A one-dimensional cluster A₂BC with contact forces

The real line holds two bosons A of mass 1, one particle B of mass 1 and one particle C of mass 2. H = Σpᵢ²/2mᵢ + Σgᵢⱼδ(xᵢ − xⱼ) over six pairs (ħ = 1), where g(AA) = 0, g(AB) = −1, g(AC) = −2 and g(BC) = −2. Is A₂BC stable, and where is the bottom E of its spectrum?

Decimal bounds, including those on the margin of stability, are rounded outwards (lower ones down, upper ones up). Percentages come from the printed bounds.

A pair of reduced mass μ has the cusp exp(−κ|x|), with κ = −μg: κ(AA) = 0 × 1/2 = 0, κ(AB) = 1 × 1/2 = 1/2, κ(AC) = 2 × 2/3 = 4/3 and κ(BC) = 2 × 2/3 = 4/3. So AB is bound at −½ × 1/2 × 1 = −1/4, AC is bound at −½ × 4/3 × 2 = −4/3 and BC is bound at −½ × 4/3 × 2 = −4/3.

Hall–Post: the internal kinetic energy is the sum of the pairs' relative ones with weights (mᵢ + mⱼ)/5, and each weight divides that pair's energy. That gives E ≥ −2 × (1/4)/(2/5) − 2 × (4/3)/(3/5) − (4/3)/(3/5) = −95/12 ≥ −7.9167.

Barta: E is at least the least Hψ/ψ of any positive ψ. The product ψ of the six cusps cancels every δ, and decays in each gap at the rate a = Σκ of the pairs spanning it. With vᵢ = −∂ᵢ ln ψ/mᵢ, the six orderings up to reflection have
ordering | a | v | Hψ/ψ = −Σ½mv² | probability
AABC | 11/6, 11/3, 4 | −11/6, −11/6, −1/3, 2 | −121/72 − 121/72 − 1/18 − 4 = −89/12 | 133/1236
AACB | 11/6, 11/3, 7/3 | −11/6, −11/6, 2/3, 7/3 | −121/72 − 121/72 − 4/9 − 49/18 = −235/36 | 19/103
ABAC | 11/6, 19/6, 4 | −11/6, −4/3, −5/6, 2 | −121/72 − 8/9 − 25/72 − 4 = −83/12 | 77/618
ABCA | 11/6, 19/6, 11/6 | −11/6, −4/3, 2/3, 11/6 | −121/72 − 8/9 − 4/9 − 121/72 = −169/36 | 28/103
ACAB | 11/6, 19/6, 7/3 | −11/6, −2/3, 5/6, 7/3 | −121/72 − 4/9 − 25/72 − 49/18 = −187/36 | 22/103
BAAC | 7/3, 19/6, 4 | −7/3, −5/6, −5/6, 2 | −49/18 − 25/72 − 25/72 − 4 = −89/12 | 121/1236
The least value, in AABC and BAAC, proves E ≥ −89/12 ≥ −7.4167. The probabilities go as 1/Πa, and averaging gives E ≤ −1231/206 ≤ −5.9757.

The v need not be a gradient. Squaring ∂ᵢ + mᵢvᵢ proves E ≥ −max Σ½mv² whenever the separation speeds of two neighbours, before and after their exchange, add up to at least −2g: 0 for AA, 2 for AB, 4 for AC and 4 for BC. The optimum rounds to this, with v reversed and negated in mirror images.
ordering | v | Σ½mv²
AABC | −1.64, −1.64, −0.36, 1.81 | 6.0305
AACB | −1.72, −1.72, 0.54, 2.37 | 6.05845
ABAC | −1.86, −1.27, −0.55, 1.84 | 6.0731
ABCA | −2.11, −1.38, 0.62, 2.23 | 6.0491
ACAB | −2.13, −0.66, 1.08, 2.35 | 6.0485
BAAC | −2.14, −0.73, −0.73, 1.8 | 6.0627
In ABCA, for instance, AB has 0.73 + 1.27 = 2 with BACA, BC has 2 + 2 = 4 with ACBA and CA has 1.61 + 2.39 = 4 with ABAC. Hence E ≥ −6.0731.

For an upper bound, let the rate in a gap depend freely on the two groups that it separates: a = 2 for A–ABC, 2.3 for B–A₂C, 3.8 for C–A₂B, 3.6 for A₂–BC and 3.3 for AB–AC.
ordering | probability, rounded to sum to 1 | v | Σ½mv² | contacts Σga
AABC | 0.1167 | −2, −1.6, −0.2, 1.9 | 6.910 | −3.6 − 7.6 = −11.2
AACB | 0.1929 | −2, −1.6, 0.65, 2.3 | 6.348 | −7.2 − 4.6 = −11.8
ABAC | 0.1273 | −2, −1.3, −0.5, 1.9 | 6.580 | −2 − 3.3 − 7.6 = −12.9
ABCA | 0.2420 | −2, −1.3, 0.65, 2 | 5.268 | −2 − 6.6 − 4 = −12.6
ACAB | 0.2104 | −2, −0.65, 1, 2.3 | 5.568 | −4 − 6.6 − 2.3 = −12.9
BAAC | 0.1107 | −2.3, −1, −0.5, 1.9 | 6.880 | −2.3 − 7.6 = −9.9
The unrounded entries give E ≤ −6.0083, and sums of 3, 8 and 24 such functions, with identical particles told apart and then symmetrized, give −6.0158, −6.0255 and −6.0266 (1.0 s).

Against E ≤ −6.0266, relative gaps are 31% for Hall–Post, 23% for Barta and 0.44% for the unrounded v, whose bound is −6.0533 (20 ms). Uncertified, the optimum's multipliers (and the trial state) give probability 0.222 (0.237) to ABCA, 0.198 (0.206) to ACAB and 0.198 (0.194) to AACB, the trial state's three likeliest orderings, while ⟨δ⟩ is 0.89 (0.93) for AA, 1.14 (1.15) for AB, 1.60 (1.59) for AC and 1.71 (1.70) for BC.

The same bound on the fragments gives thresholds of at least −3.6219 for A + ABC, at least −2.7452 for B + A₂C, −19/12 for AB + AC, −4/3 for A₂ + BC and at least −0.5359 for C + A₂B. So A₂BC is stable, by at least 2.4047, or about 40% of |E|.